# A lower bound from local energies: 9 electrons in 6 orbitals of the methylperoxyl radical

The methylperoxyl radical (CH₃O₂, SMILES CO[O], with its heavy atoms numbered from the left). Bond lengths in Å: O2–O3 1.30; C–H6 1.09. We keep 9 electrons in 6 atom-centred combinations of ROHF/6-31G orbitals of the doublet, and freeze the other 16. They are 1 = s(O3), 2 = p(O2), 3 = p(O3), 4 = p′(O3), 5 = sp(C→H6), 6 = s(H6). Only the Coulomb integrals (pp|qq) and the larger exchange integrals (pq|pq) are kept, and the mean field of the others is included in h. Off-diagonal elements of h that are smaller than 30 millihartree are dropped.

H = Σ h_pq E_pq + ½ Σ (pq|rs) (E_pq E_rs − δ_qr E_ps), where E_pq = a†_p↑ a_q↑ + a†_p↓ a_q↓. It is defined by these rounded integrals, in units of 10 millihartree, with h_pq = h_qp and (pq|rs) = (qp|rs) = (rs|pq). Any others are zero.
h11 = −512, h22 = −362, h33 = −469, h44 = −465, h55 = −277, h66 = −234, h23 = −12, h25 = −9, h56 = −40
(11|11) = 85, (11|22) = 33, (11|33) = 77, (11|44) = 76, (11|55) = 21, (11|66) = 19, (22|22) = 80, (22|33) = 36, (22|44) = 35, (22|55) = 33, (22|66) = 24, (33|33) = 83, (33|44) = 73, (33|55) = 22, (33|66) = 20, (44|44) = 80, (44|55) = 23, (44|66) = 20, (55|55) = 80, (55|66) = 49, (66|66) = 82
(13|13) = 15, (14|14) = 14, (34|34) = 4

Proved bounds are rounded outwards, and the gaps between them come from the printed numbers. Means, estimates and other approximate numbers below are rounded one at a time, so a list of them can miss its exact total in the last digit, and one that shows as zero may just be small. The bounds and gains that are used to compare choices come from unrounded coefficients, so a proof with rounded ones can differ from them. Choices that are combined are tuned again together, so their gains do not simply add.

The aim is to bound the lowest energy E with five up and four down electrons from below, using only a guess at the sizes of the ground state's amplitudes.

## A trial state

For an upper bound use a Gutzwiller state ψ. Start from the determinant with these molecular orbitals, given as unnormalized combinations of orbitals 1 to 6:
two electrons in each of (1, 0, 0, 0, 0, 0), (0, 20, 6, 0, 1, −1), (0, 0, 0, 1, 0, 0) and (0, 0, −1, 0, 20, 20)
one up electron in (0, −6, 20, 0, 0, 1)
Expand it in occupations of the original orbitals, and multiply each term by g_p for every doubly occupied p, with g = (1, 0.8, 1, 1, 0.95, 0.7).
Let z1 be the number of electrons in orbital 1 minus one, m1 its up electrons minus its down electrons, and so on. Summing exactly over the determinants of ψ gives, after rounding,
⟨z⟩ ≈ (1.00, 0.87, 0.12, 1.00, 0.13, −0.12)
⟨z²⟩ ≈ (1.00, 0.87, 0.12, 1.00, 0.41, 0.41)
The off-diagonal elements of h contribute −87.10 to its energy and the rest of H −2125.88, both rounded up, so E ≤ −2212.98.

## One square for each pair of determinants

Choose any positive number u_I for each determinant I. If H connects I and J by the element t, take the vector v = u_J |I⟩ ± u_I |J⟩, with the sign of t. The nonnegative operator |t| v v†/(u_I u_J) has that same element, and has |t| u_J/u_I and |t| u_I/u_J on its diagonal. Subtracting one of these for every such pair leaves a diagonal operator, with the values
e_I = H_II − Σ_J |H_IJ| u_J/u_I, summed over J ≠ I.
So E is at least the lowest of these local energies, which is Barta's inequality. The off-diagonal elements of H are the h_pq, for an electron that moves between p and q, and the exchange integrals (pq|pq), for two opposite spins that change places or a pair that moves. Measure the local energies from −2141, the lowest H_II, and write a determinant by what each orbital holds.

Taking every u = 1 gives Gershgorin's bound.

The lowest local energies are those of these determinants, and of any with the same sum:
|22↑2↑↓⟩: 0 − 2·40 − 12 − 9 = −101
|222↑↑↓⟩: 1 − 2·40 − 9 = −88
|2↑22↓↑⟩: 26 − 2·40 − 2·9 − 12 = −84
So E ≥ −2141 − 101 = −2242. The mean local energy, weighted by u², is about 62.52.
That mean is the energy of u itself when the signs are ignored, so no choice of u can give a bound above it.

## Improving the guess

Raising u for a determinant raises its own local energy and lowers its neighbours'. So u should grow where the local energy is lowest. Take u to be a product of factors g^f, like a Jastrow factor, where each f is a simple function of the occupations. These are the families to try:
- each orbital's charge: z1, z2, z3, z4, z5, z6
- Gutzwiller factors: z1², z2², z3², z4², z5², z6²
- each orbital's spin: m1, m2, m3, m4, m5, m6
- spins across the strong hops: m5 m6
- charges across the strong hops: z5 z6
- both ends of a strong hop charged: z5² z6²
- other pairs of charges: z1 z2, z1 z3, z1 z4, z2 z3, z2 z4, z3 z4
- other coupled spins: m1 m3, m1 m4, m2 m3, m2 m5, m3 m4
A family is promising if it accounts for much of the variation in the local energy. So each round shows the share of its variance, weighted by u², that a least-squares fit gains from the family. But the bound depends only on the lowest local energies, so a family helps only if it tells those determinants from their neighbours. The last column is the lowest local energy with that family added, when all the g are tuned to make it highest (computed, not proved). We take the best by that column, for up to four rounds. After each choice we tune the g with a preference for values near 1, round them, and then adjust them in steps of 0.01 to raise the bound. That preference, as well as the rounding, can leave the bound below the value in the table.

## Round 1

| family | share of the variance | lowest local energy |
| --- | --- | --- |
| each orbital's charge | 85% | −93.1 |
| Gutzwiller factors | 51% | −84.3 |
| each orbital's spin | 3% | −95.1 |
| spins across the strong hops | 7% | −87.9 |
| charges across the strong hops | 67% | −88.6 |
| both ends of a strong hop charged | 36% | −88.6 |
| other pairs of charges | 66% | −90.6 |
| other coupled spins | 4% | −101.0 |

Take Gutzwiller factors. Tuning, rounding and adjusting the g gives
u = 1.18^(z2²) · 0.87^(z3²) · 0.92^(z5²) · 0.93^(z6²)

The lowest local energies are those of these determinants, and of any with the same sum, where the ratios are shown rounded:
|22↑2↑↓⟩: 0 − 80·0.8556 − 12·0.7373 − 9·0.7797 ≈ −84.31
|22↑220⟩: 18 − 80·1.16877 − 12·0.73729 ≈ −84.35
|2↑2220⟩: 37 − 80·1.1688 − 12·1.3563 − 9·1.2826 ≈ −84.32
So E ≥ −2141 − 84.35 = −2225.35. The mean local energy, weighted by u², is about 57.45.

## Round 2

| family | share of the variance | lowest local energy |
| --- | --- | --- |
| each orbital's charge | 38% | −80.3 |
| each orbital's spin | 1% | −82.8 |
| spins across the strong hops | 1% | −80.5 |
| charges across the strong hops | 40% | −79.7 |
| both ends of a strong hop charged | 1% | −78.7 |
| other pairs of charges | 27% | −81.0 |
| other coupled spins | 0% | −84.3 |

Take both ends of a strong hop charged. Tuning, rounding and adjusting the g gives
u = 1.37^(z2²) · 0.79^(z3²) · 0.33^(z5²) · 0.36^(z6²) · 7.42^(z5² z6²)

The lowest local energies are those of these determinants, and of any with the same sum, where the ratios are shown rounded:
|22↑2↑↓⟩: 0 − 80·0.8815 − 12·0.5766 − 9·0.2409 ≈ −79.61
|22↑220⟩: 18 − 80·1.1344 − 12·0.5766 ≈ −79.67
|2↑2220⟩: 37 − 80·1.1344 − 12·1.7342 − 9·0.5595 ≈ −79.60
So E ≥ −2141 − 79.68 = −2220.68. The mean local energy, weighted by u², is about 81.22.

## Round 3

| family | share of the variance | lowest local energy |
| --- | --- | --- |
| each orbital's charge | 45% | −74.1 |
| each orbital's spin | 2% | −78.6 |
| spins across the strong hops | 2% | −78.4 |
| charges across the strong hops | 41% | −78.3 |
| other pairs of charges | 41% | −78.2 |
| other coupled spins | 0% | −78.7 |

Take each orbital's charge. Tuning, rounding and adjusting the g gives
u = 1.02^(z2²) · 0.83^(z3²) · 0.36^(z5²) · 0.27^(z6²) · 8.58^(z5² z6²) · 1.48^(z2) · 1.05^(z3) · 0.83^(z5) · 0.75^(z6)

The lowest local energies are those of these determinants, and of any with the same sum, where the ratios are shown rounded:
|22↑2↑↓⟩: 0 − 40·0.922933 − 40·0.753593 − 12·0.577305 − 9·0.197933 ≈ −75.77
|22↑220⟩: 18 − 80·1.0835 − 12·0.5773 ≈ −75.61
|2↑2220⟩: 37 − 80·1.0835 − 12·1.7322 − 9·0.5888 ≈ −75.77
So E ≥ −2141 − 75.78 = −2216.78. The mean local energy, weighted by u², is about 19.08.

## Round 4

| family | share of the variance | lowest local energy |
| --- | --- | --- |
| each orbital's spin | 3% | −73.9 |
| spins across the strong hops | 4% | −73.9 |
| charges across the strong hops | 4% | −73.7 |
| other pairs of charges | 5% | −73.5 |
| other coupled spins | 0% | −74.1 |

Take other pairs of charges. Tuning, rounding and adjusting the g gives
u = 0.82^(z2²) · 0.56^(z3²) · 0.46^(z5²) · 0.4^(z6²) · 4.48^(z5² z6²) · 1.5^(z2) · 1.27^(z3) · 0.77^(z5) · 0.68^(z6) · 1.5^(z1 z2) · 1.27^(z1 z3) · 0.31^(z2 z3) · 1.14^(z2 z4) · 1.27^(z3 z4)

The lowest local energies are those of these determinants, and of any with the same sum, where the ratios are shown rounded:
|22↑2↑↓⟩: 0 − 40·0.9334 − 40·0.7280 − 12·0.5454 − 9·0.1684 ≈ −74.52
|22↑220⟩: 18 − 80·1.0713 − 12·0.5454 ≈ −74.25
|2↑2220⟩: 37 − 80·1.0713 − 12·1.8336 − 9·0.4109 ≈ −74.41
So E ≥ −2141 − 74.52 = −2215.52. The mean local energy, weighted by u², is about −8.48.

## Where the slack is

The bound is about 2.54 below the upper bound. In ψ the squares account for 1.08 of that, and local energies above the lowest for 1.45. Rounding accounts for the remaining 0.01. A perfect u would give about −2213.06 (computed, not proved), which is the lowest energy if every off-diagonal element of H is made negative. That is E itself, to these digits, so the fermions' signs cost nothing here.

## Result

So −2215.52 ≤ E ≤ −2212.98 is proved for this Hamiltonian. The window is 2.54 wide (about 25 millihartree). Diagonalizing in floating point gives E ≈ −2213.06, which isn't part of the proof.

# The same method for 9 electrons in 6 orbitals of the methylperoxyl radical with its C–H6 bond stretched to 1.30 Å

The methylperoxyl radical (CH₃O₂, SMILES CO[O], with its heavy atoms numbered from the left), with its C–H6 bond stretched from 1.09 to 1.30 Å. We keep 9 electrons in 6 atom-centred combinations of ROHF/6-31G orbitals of the doublet, and freeze the other 16. They are 1 = s(O3), 2 = p(O2), 3 = p(O3), 4 = p′(O3), 5 = sp(C→H6), 6 = s(H6). Only the Coulomb integrals (pp|qq) and the larger exchange integrals (pq|pq) are kept, and the mean field of the others is included in h. Off-diagonal elements of h that are smaller than 30 millihartree are dropped.

H = Σ h_pq E_pq + ½ Σ (pq|rs) (E_pq E_rs − δ_qr E_ps), where E_pq = a†_p↑ a_q↑ + a†_p↓ a_q↓. It is defined by these rounded integrals, in units of 10 millihartree, with h_pq = h_qp and (pq|rs) = (qp|rs) = (rs|pq). Any others are zero.
h11 = −511, h22 = −361, h33 = −468, h44 = −465, h55 = −271, h66 = −228, h23 = −12, h25 = −9, h56 = −29
(11|11) = 85, (11|22) = 33, (11|33) = 78, (11|44) = 76, (11|55) = 21, (11|66) = 18, (22|22) = 80, (22|33) = 36, (22|44) = 35, (22|55) = 33, (22|66) = 23, (33|33) = 83, (33|44) = 74, (33|55) = 22, (33|66) = 19, (44|44) = 81, (44|55) = 23, (44|66) = 19, (55|55) = 75, (55|66) = 44, (66|66) = 77
(13|13) = 15, (14|14) = 14, (34|34) = 4

The aim is to bound the lowest energy E with five up and four down electrons from below, using only a guess at the sizes of the ground state's amplitudes.

## A trial state

For an upper bound use a Gutzwiller state ψ. Start from the determinant with these molecular orbitals, given as unnormalized combinations of orbitals 1 to 6:
two electrons in each of (1, 0, 0, 0, 0, 0), (0, 20, 6, 0, 1, −1), (0, 0, 0, 1, 0, 0) and (0, 0, −1, 0, 17, 20)
one up electron in (0, −6, 20, 0, 0, 1)
Expand it in occupations of the original orbitals, and multiply each term by g_p for every doubly occupied p, with g = (0.95, 0.75, 0.95, 0.95, 0.95, 0.6).
Summing exactly over the determinants of ψ gives, after rounding,
⟨z⟩ ≈ (1.00, 0.86, 0.13, 1.00, 0.06, −0.04)
⟨z²⟩ ≈ (1.00, 0.86, 0.13, 1.00, 0.37, 0.37)
The off-diagonal elements of h contribute −65.333 to its energy and the rest of H −2115.387, both rounded up, so E ≤ −2180.72.

## One square for each pair of determinants

The off-diagonal elements of H are the h_pq, for an electron that moves between p and q, and the exchange integrals (pq|pq), for two opposite spins that change places or a pair that moves. Measure the local energies from −2131, the lowest H_II, and write a determinant by what each orbital holds.

Taking every u = 1 gives Gershgorin's bound.

The lowest local energies are those of these determinants, and of any with the same sum:
|22↑2↑↓⟩: 0 − 2·29 − 12 − 9 = −79
|222↑↑↓⟩: 3 − 2·29 − 9 = −64
|2↑22↓↑⟩: 30 − 2·29 − 2·9 − 12 = −58
So E ≥ −2131 − 79 = −2210. The mean local energy, weighted by u², is about 64.31.

## Improving the guess

Take u to be a product of factors g^f, like a Jastrow factor, where each f is a simple function of the occupations. These are the families to try:
- each orbital's charge: z1, z2, z3, z4, z5, z6
- Gutzwiller factors: z1², z2², z3², z4², z5², z6²
- each orbital's spin: m1, m2, m3, m4, m5, m6
- spins across the strong hops: m2 m3, m2 m5, m5 m6
- charges across the strong hops: z2 z3, z2 z5, z5 z6
- both ends of a strong hop charged: z2² z3², z2² z5², z5² z6²
- other pairs of charges: z1 z2, z1 z3, z1 z4, z2 z4, z2 z6, z3 z4
- other coupled spins: m1 m3, m1 m4, m3 m4
The last column is the lowest local energy with that family added, when all the g are tuned to make it highest (computed, not proved).

## Round 1

| family | share of the variance | lowest local energy |
| --- | --- | --- |
| each orbital's charge | 84% | −69.9 |
| Gutzwiller factors | 52% | −58.7 |
| each orbital's spin | 4% | −72.4 |
| spins across the strong hops | 7% | −64.1 |
| charges across the strong hops | 68% | −66.0 |
| both ends of a strong hop charged | 38% | −66.8 |
| other pairs of charges | 64% | −69.9 |
| other coupled spins | 3% | −79.0 |

Take Gutzwiller factors. Tuning, rounding and adjusting the g gives
u = 1.37^(z2²) · 0.9^(z3²) · 0.95^(z5²) · 0.81^(z6²)

The lowest local energies are those of these determinants, and of any with the same sum, where the ratios are shown rounded:
|22↑2↑↓⟩: 0 − 58·0.76950 − 12·0.65693 − 9·0.69343 ≈ −58.76
|22↑220⟩: 25 − 58·1.29955 − 12·0.65693 ≈ −58.26
|2↑2220⟩: 48 − 58·1.2995 − 12·1.5222 − 9·1.4421 ≈ −58.62
So E ≥ −2131 − 58.76 = −2189.76. The mean local energy, weighted by u², is about 56.38.

## Round 2

| family | share of the variance | lowest local energy |
| --- | --- | --- |
| each orbital's charge | 37% | −57.3 |
| each orbital's spin | 1% | −57.4 |
| spins across the strong hops | 1% | −55.7 |
| charges across the strong hops | 41% | −54.1 |
| both ends of a strong hop charged | 1% | −52.9 |
| other pairs of charges | 25% | −58.6 |
| other coupled spins | 0% | −58.7 |

Take both ends of a strong hop charged. Tuning, rounding and adjusting the g gives
u = 2.36^(z2²) · 0.99^(z3²) · 0.48^(z5²) · 0.61^(z6²) · 0.3^(z2² z3²) · 0.95^(z2² z5²) · 2.87^(z5² z6²)

The lowest local energies are those of these determinants, and of any with the same sum, where the ratios are shown rounded:
|22↑2↑↓⟩: 0 − 58·0.7983 − 12·0.4195 − 9·0.2034 ≈ −53.17
|2↑22↓↑⟩: 30 − 58·0.84034 − 12·2.38384 − 18·0.32285 ≈ −53.16
|2↑↓22↑⟩: 44 − 9·4.9167 − 29·1.2708 − 24·0.6659 ≈ −53.09
So E ≥ −2131 − 53.17 = −2184.17. The mean local energy, weighted by u², is about 73.03.

## Round 3

| family | share of the variance | lowest local energy |
| --- | --- | --- |
| each orbital's charge | 38% | −50.9 |
| each orbital's spin | 1% | −52.9 |
| spins across the strong hops | 1% | −52.5 |
| charges across the strong hops | 35% | −51.0 |
| other pairs of charges | 36% | −51.3 |
| other coupled spins | 0% | −52.9 |

Take each orbital's charge. Tuning, rounding and adjusting the g gives
u = 2.23^(z2²) · 0.93^(z3²) · 0.53^(z5²) · 0.5^(z6²) · 0.28^(z2² z3²) · 0.95^(z2² z5²) · 3.04^(z5² z6²) · 1.24^(z2) · 1.25^(z3) · 0.84^(z5) · 0.78^(z6)

The lowest local energies are those of these determinants, and of any with the same sum, where the ratios are shown rounded:
|2↑22↓↑⟩: 30 − 12·2.3787 − 29·0.8676 − 29·0.7481 − 9·0.4641 − 9·0.2130 ≈ −51.49
|22↑202⟩: 39 − 58·1.40715 − 12·0.44253 − 18·0.19846 ≈ −51.50
|222↑02⟩: 43 − 58·1.407 − 18·0.709 ≈ −51.37
So E ≥ −2131 − 51.5 = −2182.5. The mean local energy, weighted by u², is about 31.81.

## Round 4

| family | share of the variance | lowest local energy |
| --- | --- | --- |
| each orbital's spin | 1% | −50.9 |
| spins across the strong hops | 2% | −50.6 |
| charges across the strong hops | 3% | −50.2 |
| other pairs of charges | 3% | −50.4 |
| other coupled spins | 0% | −50.9 |

Take charges across the strong hops. Tuning, rounding and adjusting the g gives
u = 1.44^(z2²) · 0.75^(z3²) · 0.48^(z5²) · 0.42^(z6²) · 0.38^(z2² z3²) · 1.02^(z2² z5²) · 1.9^(z5² z6²) · 1.63^(z2) · 1.24^(z3) · 0.76^(z5) · 0.65^(z6) · 0.68^(z2 z3) · 0.92^(z2 z5) · 0.51^(z5 z6)

The lowest local energies are those of these determinants, and of any with the same sum, where the ratios are shown rounded:
|22↑2↑↓⟩: 0 − 29·0.82407 − 29·0.71217 − 12·0.39622 − 9·0.15542 ≈ −50.70
|2↑↓22↑⟩: 44 − 9·6.4342 − 29·0.7484 − 12·0.7445 − 12·0.5090 ≈ −50.65
|2↑2220⟩: 48 − 58·1.1387 − 12·2.3684 − 9·0.4463 ≈ −50.48
So E ≥ −2131 − 50.71 = −2181.71. The mean local energy, weighted by u², is about −17.17.

## Where the slack is

The bound is about 0.99 below the upper bound. In ψ the squares account for 0.35 of that, and local energies above the lowest for 0.64. A perfect u would give about −2180.78 (computed, not proved), which is the lowest energy if every off-diagonal element of H is made negative. That is E itself, to these digits, so the fermions' signs cost nothing here.

## Result

So −2181.71 ≤ E ≤ −2180.72 is proved for this Hamiltonian. The window is 0.99 wide (about 9.9 millihartree). Diagonalizing in floating point gives E ≈ −2180.78, which isn't part of the proof.

# The same method for 9 electrons in 6 orbitals of the methylperoxyl radical with its C–H6 bond stretched to 2.25 Å

The methylperoxyl radical (CH₃O₂, SMILES CO[O], with its heavy atoms numbered from the left), with its C–H6 bond stretched from 1.09 to 2.25 Å. We keep 9 electrons in 6 atom-centred combinations of ROHF/6-31G orbitals of the doublet, and freeze the other 16. They are 1 = s(O3), 2 = p(O2), 3 = p(O3), 4 = sp(C→H6), 5 = s(H6), 6 = p′(O3). Only the Coulomb integrals (pp|qq) and the larger exchange integrals (pq|pq) are kept, and the mean field of the others is included in h. Off-diagonal elements of h that are smaller than 30 millihartree are dropped.

H = Σ h_pq E_pq + ½ Σ (pq|rs) (E_pq E_rs − δ_qr E_ps), where E_pq = a†_p↑ a_q↑ + a†_p↓ a_q↓. It is defined by these rounded integrals, in units of 10 millihartree, with h_pq = h_qp and (pq|rs) = (qp|rs) = (rs|pq). Any others are zero.
h11 = −510, h22 = −356, h33 = −462, h44 = −248, h55 = −193, h66 = −467, h24 = −9, h26 = −12, h45 = −8
(11|11) = 85, (11|22) = 33, (11|33) = 77, (11|44) = 21, (11|55) = 16, (11|66) = 78, (22|22) = 81, (22|33) = 35, (22|44) = 32, (22|55) = 18, (22|66) = 36, (33|33) = 81, (33|44) = 23, (33|55) = 16, (33|66) = 74, (44|44) = 63, (44|55) = 28, (44|66) = 22, (55|55) = 63, (55|66) = 16, (66|66) = 83
(13|13) = 15, (16|16) = 15, (36|36) = 4

The aim is to bound the lowest energy E with five up and four down electrons from below, using only a guess at the sizes of the ground state's amplitudes.

## A trial state

For an upper bound use a Gutzwiller state ψ. Start from the determinant with these molecular orbitals, given as unnormalized combinations of orbitals 1 to 6:
two electrons in each of (1, 0, 0, 0, 0, 0), (0, 20, 0, 2, −2, 9), (0, 0, 1, 0, 0, 0) and (0, 1, 0, 8, 20, −1)
one up electron in (0, −4, 0, −1, 1, 10)
Expand it in occupations of the original orbitals, and multiply each term by g_p for every doubly occupied p, with g = (1, 0.7, 1, 0.9, 0.15, 0.6).
Summing exactly over the determinants of ψ gives, after rounding,
⟨z⟩ ≈ (1.00, 0.83, 1.00, 0.02, 0.01, 0.13)
⟨z²⟩ ≈ (1.00, 0.84, 1.00, 0.15, 0.12, 0.14)
The off-diagonal elements of h contribute −21.889 to its energy and the rest of H −2082.594, both rounded up, so E ≤ −2104.48.

## One square for each pair of determinants

The off-diagonal elements of H are the h_pq, for an electron that moves between p and q, and the exchange integrals (pq|pq), for two opposite spins that change places or a pair that moves. Measure the local energies from −2092, the lowest H_II, and write a determinant by what each orbital holds.

Taking every u = 1 gives Gershgorin's bound.

The lowest local energies are those of these determinants, and of any with the same sum:
|222↑↓↑⟩: 0 − 2·8 − 12 − 9 = −37
|22↑↑↓2⟩: 0 − 2·8 − 9 = −25
|222↑↑↓⟩: 0 − 12 − 9 = −21
So E ≥ −2092 − 37 = −2129. The mean local energy, weighted by u², is about 67.22.

## Improving the guess

Take u to be a product of factors g^f, like a Jastrow factor, where each f is a simple function of the occupations. These are the families to try:
- each orbital's charge: z1, z2, z3, z4, z5, z6
- Gutzwiller factors: z1², z2², z3², z4², z5², z6²
- each orbital's spin: m1, m2, m3, m4, m5, m6
- spins across the strong hops: m2 m4, m2 m6, m4 m5
- charges across the strong hops: z2 z4, z2 z6, z4 z5
- both ends of a strong hop charged: z2² z4², z2² z6², z4² z5²
- other pairs of charges: z1 z2, z1 z3, z1 z6, z2 z3, z3 z4, z3 z6
- other coupled spins: m1 m3, m1 m6, m3 m6
The last column is the lowest local energy with that family added, when all the g are tuned to make it highest (computed, not proved).

## Round 1

| family | share of the variance | lowest local energy |
| --- | --- | --- |
| each orbital's charge | 81% | −28.5 |
| Gutzwiller factors | 57% | −20.3 |
| each orbital's spin | 5% | −31.3 |
| spins across the strong hops | 5% | −26.5 |
| charges across the strong hops | 58% | −28.8 |
| both ends of a strong hop charged | 40% | −30.7 |
| other pairs of charges | 62% | −28.5 |
| other coupled spins | 3% | −37.0 |

Take Gutzwiller factors. Tuning, rounding and adjusting the g gives
u = 1.45^(z2²) · 0.66^(z4²) · 0.9^(z5²) · 0.8^(z6²)

The lowest local energies are those of these determinants, and of any with the same sum, where the ratios are shown rounded:
|2↑2↓↑2⟩: 28 − 12·1.8125 − 18·0.9570 − 16·0.5940 ≈ −20.48
|22202↑⟩: 32 − 16·1.68350 − 18·1.04493 − 12·0.55172 ≈ −20.37
|2↑22↑↓⟩: 38 − 24·1.1600 − 9·2.1970 − 8·1.3636 ≈ −20.52
So E ≥ −2092 − 20.53 = −2112.53. The mean local energy, weighted by u², is about 56.30.

## Round 2

| family | share of the variance | lowest local energy |
| --- | --- | --- |
| each orbital's charge | 29% | −18.2 |
| each orbital's spin | 0% | −20.1 |
| spins across the strong hops | 0% | −18.8 |
| charges across the strong hops | 29% | −15.2 |
| both ends of a strong hop charged | 1% | −15.3 |
| other pairs of charges | 21% | −18.2 |
| other coupled spins | 0% | −20.3 |

Take charges across the strong hops. Tuning, rounding and adjusting the g gives
u = 1.18^(z2²) · 0.4^(z4²) · 0.36^(z5²) · 0.54^(z6²) · 0.84^(z2 z4) · 0.82^(z2 z6) · 0.34^(z4 z5)

The lowest local energies are those of these determinants, and of any with the same sum, where the ratios are shown rounded:
|222↑↓↑⟩: 0 − 12·0.4576 − 8·0.5042 − 9·0.3390 − 8·0.3558 ≈ −15.42
|2↑2↓↑2⟩: 28 − 12·2.1852 − 16·0.4235 − 9·0.6852 − 9·0.4608 ≈ −15.31
|22202↑⟩: 32 − 16·1.9833 − 18·0.6051 − 12·0.3844 ≈ −15.24
So E ≥ −2092 − 15.43 = −2107.43. The mean local energy, weighted by u², is about 12.78.

## Round 3

| family | share of the variance | lowest local energy |
| --- | --- | --- |
| each orbital's charge | 7% | −14.4 |
| each orbital's spin | 0% | −14.9 |
| spins across the strong hops | 1% | −14.4 |
| both ends of a strong hop charged | 2% | −13.7 |
| other pairs of charges | 7% | −14.4 |
| other coupled spins | 0% | −15.2 |

Take both ends of a strong hop charged. Tuning, rounding and adjusting the g gives
u = 1.54^(z2²) · 0.41^(z4²) · 0.25^(z5²) · 0.65^(z6²) · 0.87^(z2 z4) · 1.04^(z2 z6) · 0.46^(z4 z5) · 1.02^(z2² z4²) · 0.53^(z2² z6²) · 1.76^(z4² z5²)

The lowest local energies are those of these determinants, and of any with the same sum, where the ratios are shown rounded:
|222↑↓↑⟩: 0 − 12·0.422 − 8·0.460 − 8·0.348 − 9·0.266 ≈ −13.92
|2↑2↓↑2⟩: 28 − 12·2.369 − 16·0.392 − 9·0.408 − 9·0.377 ≈ −13.77
|22220↑⟩: 38 − 16·2.87 − 12·0.48 ≈ −13.68
So E ≥ −2092 − 13.93 = −2105.93. The mean local energy, weighted by u², is about 10.08.

## Round 4

| family | share of the variance | lowest local energy |
| --- | --- | --- |
| each orbital's charge | 4% | −13.4 |
| each orbital's spin | 0% | −13.7 |
| spins across the strong hops | 1% | −13.4 |
| other pairs of charges | 4% | −13.4 |
| other coupled spins | 0% | −13.7 |

Take other pairs of charges. Tuning, rounding and adjusting the g gives
u = 1.46^(z2²) · 0.5^(z4²) · 0.29^(z5²) · 0.64^(z6²) · 0.82^(z2 z4) · 0.86^(z2 z6) · 0.6^(z4 z5) · 0.99^(z2² z4²) · 0.4^(z2² z6²) · 1.67^(z4² z5²) · 1.57^(z1 z2) · 1.02^(z1 z3) · 1.3^(z1 z6) · 0.96^(z2 z3) · 1.08^(z3 z4) · 1.11^(z3 z6)

The lowest local energies are those of these determinants, and of any with the same sum, where the ratios are shown rounded:
|222↑↓↑⟩: 0 − 12·0.41968 − 8·0.45116 − 8·0.35384 − 9·0.24540 ≈ −13.68
|2↑2↓↑2⟩: 28 − 12·2.3827 − 9·0.4231 − 8·0.4359 − 8·0.3737 − 9·0.2937 ≈ −13.52
|22↑022⟩: 33 − 16·2.052 − 18·0.755 ≈ −13.42
So E ≥ −2092 − 13.69 = −2105.69. The mean local energy, weighted by u², is about 5.33.

## Where the slack is

The bound is about 1.21 below the upper bound. In ψ the squares account for 0.53 of that, and local energies above the lowest for 0.68. A perfect u would give about −2104.60 (computed, not proved), which is the lowest energy if every off-diagonal element of H is made negative. That is E itself, to these digits, so the fermions' signs cost nothing here.

## Result

So −2105.69 ≤ E ≤ −2104.48 is proved for this Hamiltonian. The window is 1.21 wide (about 12 millihartree). Diagonalizing in floating point gives E ≈ −2104.60, which isn't part of the proof.